Sturmian bounds for Li₂HeH₄¹¹⁺ as a piece of the triangular lattice

Nuclei 1–7, of charges 3, 1, 1, 2, 1, 1, 3, are fixed in the xy plane at (0,1), (1,0), (2,1), (3,0), (4,1), (5,2) and (6,1), with x in units of 0.25 and y in units of 0.25√3. An electron in ℝ³, at distances r₁, …, r₇ from them, has H = −½Δ − 3/r₁ − 1/r₂ − 1/r₃ − 2/r₄ − 1/r₅ − 1/r₆ − 3/r₇ in atomic units. We enclose its ground energy E.

Bounds are rounded outwards (lower ones down, upper ones up), and the ratios Mv/v up for E's lower bound and down for its upper one. Gaps and percentages of −E come from the printed bounds.

The point group is Cs, and no two sites are equivalent. The table gives the distances Rᵢⱼ, the potential of the other charges Zⱼ, and ⟨H⟩ (rounded up) in each nucleus's own 1s orbital. Distances, overlaps and matrices are shown rounded, but used unrounded.
site | to 1 | to 2 | to 3 | to 4 | to 5 | to 6 | to 7 | Σ Zⱼ/Rᵢⱼ | 1s energy
1 | 0 | 0.5 | 0.5 | 0.866 | 1 | 1.32 | 1.5 | 10.1 | −14.0
2 | 0.5 | 0 | 0.5 | 0.5 | 0.866 | 1.32 | 1.32 | 16.2 | −9.17
3 | 0.5 | 0.5 | 0 | 0.5 | 0.5 | 0.866 | 1 | 18.2 | −9.73
4 | 0.866 | 0.5 | 0.5 | 0 | 0.5 | 1 | 0.866 | 13.9 | −13.6
5 | 1 | 0.866 | 0.5 | 0.5 | 0 | 0.5 | 0.5 | 18.2 | −9.73
6 | 1.32 | 1.32 | 0.866 | 1 | 0.5 | 0 | 0.5 | 14.2 | −8.84
7 | 1.5 | 1.32 | 1 | 0.866 | 0.5 | 0.5 | 0 | 10.1 | −14.0
Site 1 gives E ≤ −14.0, and merging all 12 units of charge gives E ≥ −72.

In the inner product of −½Δ + k²/2, k/rᵢ = Σₙ Pᵢₙ/n, where Pᵢₙ projects on the n² Sturmians of shell n about site i (hydrogen orbitals, all with exponent k). So H ≥ −k²/2 exactly when K = Σ ZᵢPᵢₙ/n is at most k (Birman–Schwinger). Past shell N, replacing 1/n by 1/(N+1) raises K and gives a lower bound on E, while replacing it by 0 gives an upper bound. As Σₙ Pᵢₙ = 1, either leaves a finite matrix.

For N = 1, K ≤ 6 + ½Σ ZᵢPᵢ₁, and that sum's nonzero eigenvalues are those of Mᵢⱼ = S(Rᵢⱼ)Zⱼ, with the overlap S(R) = (1+kR)e^(−kR). For a positive v, the top one lies between the least and greatest (Mv)ᵢ/vᵢ (Collatz–Wielandt). At k = 7.6, S(0.5) = 0.107, S(0.866) = 0.011, S(1) = 0.0043 and the rest are under 0.0005. Here are M and a v:
M | 1 | 2 | 3 | 4 | 5 | 6 | 7 | v | Mv/v
1 | 3 | 0.107 | 0.107 | 0.021 | 0.004 | <0.001 | <0.001 | 2 | 3.121
2 | 0.322 | 1 | 0.107 | 0.215 | 0.011 | <0.001 | 0.001 | 1 | 1.981
3 | 0.322 | 0.107 | 1 | 0.215 | 0.107 | 0.011 | 0.013 | 1 | 2.111
4 | 0.032 | 0.107 | 0.107 | 2 | 0.107 | 0.004 | 0.032 | 1 | 2.453
5 | 0.013 | 0.011 | 0.107 | 0.215 | 1 | 0.107 | 0.322 | 1 | 2.111
6 | 0.001 | <0.001 | 0.011 | 0.009 | 0.107 | 1 | 0.322 | 1 | 1.775
7 | <0.001 | <0.001 | 0.004 | 0.021 | 0.107 | 0.107 | 3 | 2 | 3.121
So K ≤ 6 + 3.121/2 ≤ 7.6, and E ≥ −28.88.
For the upper bound, K ≥ Σ ZᵢPᵢ₁. At k = 4, S(0.5) = 0.406, S(0.866) = 0.140, S(1) = 0.092, S(1.32) = 0.032 and S(1.5) = 0.017. Here are M and a v:
M | 1 | 2 | 3 | 4 | 5 | 6 | 7 | v | Mv/v
1 | 3 | 0.406 | 0.406 | 0.279 | 0.092 | 0.032 | 0.052 | 4 | 4.149
2 | 1.218 | 1 | 0.406 | 0.812 | 0.140 | 0.032 | 0.095 | 3 | 4.582
3 | 1.218 | 0.406 | 1 | 0.812 | 0.406 | 0.140 | 0.275 | 4 | 4.085
4 | 0.419 | 0.406 | 0.406 | 2 | 0.406 | 0.092 | 0.419 | 4 | 4.000
5 | 0.275 | 0.140 | 0.406 | 0.812 | 1 | 0.406 | 1.218 | 4 | 4.018
6 | 0.095 | 0.032 | 0.140 | 0.183 | 0.406 | 1 | 1.218 | 2 | 5.131
7 | 0.052 | 0.032 | 0.092 | 0.279 | 0.406 | 0.406 | 3 | 4 | 4.055
So K reaches 4.000 ≥ 4, and E ≤ −8.

More shells, with k tuned, give these bounds in interval arithmetic. Only functions invariant under Cs are needed, as the ground state is positive.
N | functions | tail 12/(N+1) | lower | upper | gap/(−E) | time
1 | 7 | 6 | −28.4 | −8.2 | 121% | 90 ms
2 | 28 | 4 | −19.6 | −12.0 | 46% | 50 ms
3 | 70 | 3 | −17.6 | −14.6 | 18% | 70 ms
4 | 140 | 12/5 | −17.0 | −15.9 | 6.6% | 0.1 s
6 | 392 | 12/7 | −16.79 | −16.56 | 1.4% | 0.3 s
8 | 840 | 4/3 | −16.745 | −16.660 | 0.51% | 1.5 s
10 | 1540 | 12/11 | −16.731 | −16.686 | 0.27% | 3.9 s
From N = 6 to 10 the gap falls like N^−3.2. The upper bound passes site 1's −14.0 by N = 3. An uncertified Ritz calculation in 364 Gaussians gives −16.714.

A cut only misprices the weight beyond it. Here, uncertified, are the N = 10 trial state's weights ⟨Pᵢₙ⟩ in percent, the Gaussians' ⟨1/rᵢ⟩ = −∂E/∂Zᵢ, and the same derivative of the N = 2 lower bound.
site | n=1 | 2 | 3 | 4 | 5 | n>5 | ⟨1/rᵢ⟩ | at N=2
1 | 18.0 | 23.1 | 25.6 | 18.0 | 8.3 | 7.0 | 1.68 | 3.52
2 | 17.8 | 36.9 | 25.3 | 10.6 | 4.9 | 4.5 | 1.79 | 2.29
3 | 34.6 | 39.9 | 17.8 | 3.6 | 2.2 | 1.9 | 2.27 | 2.41
4 | 30.1 | 38.4 | 21.0 | 6.4 | 1.9 | 2.2 | 2.14 | 2.17
5 | 30.4 | 36.1 | 22.6 | 6.0 | 2.6 | 2.3 | 2.14 | 2.23
6 | 6.4 | 21.6 | 28.9 | 22.8 | 12.4 | 7.9 | 1.33 | 1.99
7 | 13.7 | 18.4 | 23.6 | 21.7 | 12.5 | 10.1 | 1.49 | 2.86
So ⟨−½Δ⟩ ≈ −16.71 + 3×1.68 + 1.79 + 2.27 + 2×2.14 + 2.14 + 1.33 + 3×1.49 ≈ 4.6. Cutting only some sites from 8 shells to 2 drops the lower bound from −16.75 to −17.70 for {7} (5.7% of −E), −17.51 for {1} (4.6%), −16.97 for {6} (1.3%), −16.88 for {4} (0.78%), −16.86 for {2} (0.66%), −16.81 for {5} (0.36%) and −16.80 for {3} (0.30%).

Changing the charge of {1}, at N = 8:
charge | E
0.75 | [−14.074, −14.003]
1.5 | [−14.827, −14.753]
2.25 | [−15.675, −15.603]
3 | [−16.745, −16.660]
3.75 | [−18.41, −18.18]
4.5 | [−21.08, −20.47]
E is concave in it, with slope −⟨1/r₁⟩. So the chords from 3 to 2.25 and 3.75 prove 1.3 ≤ ⟨1/r₁⟩ ≤ 2.34.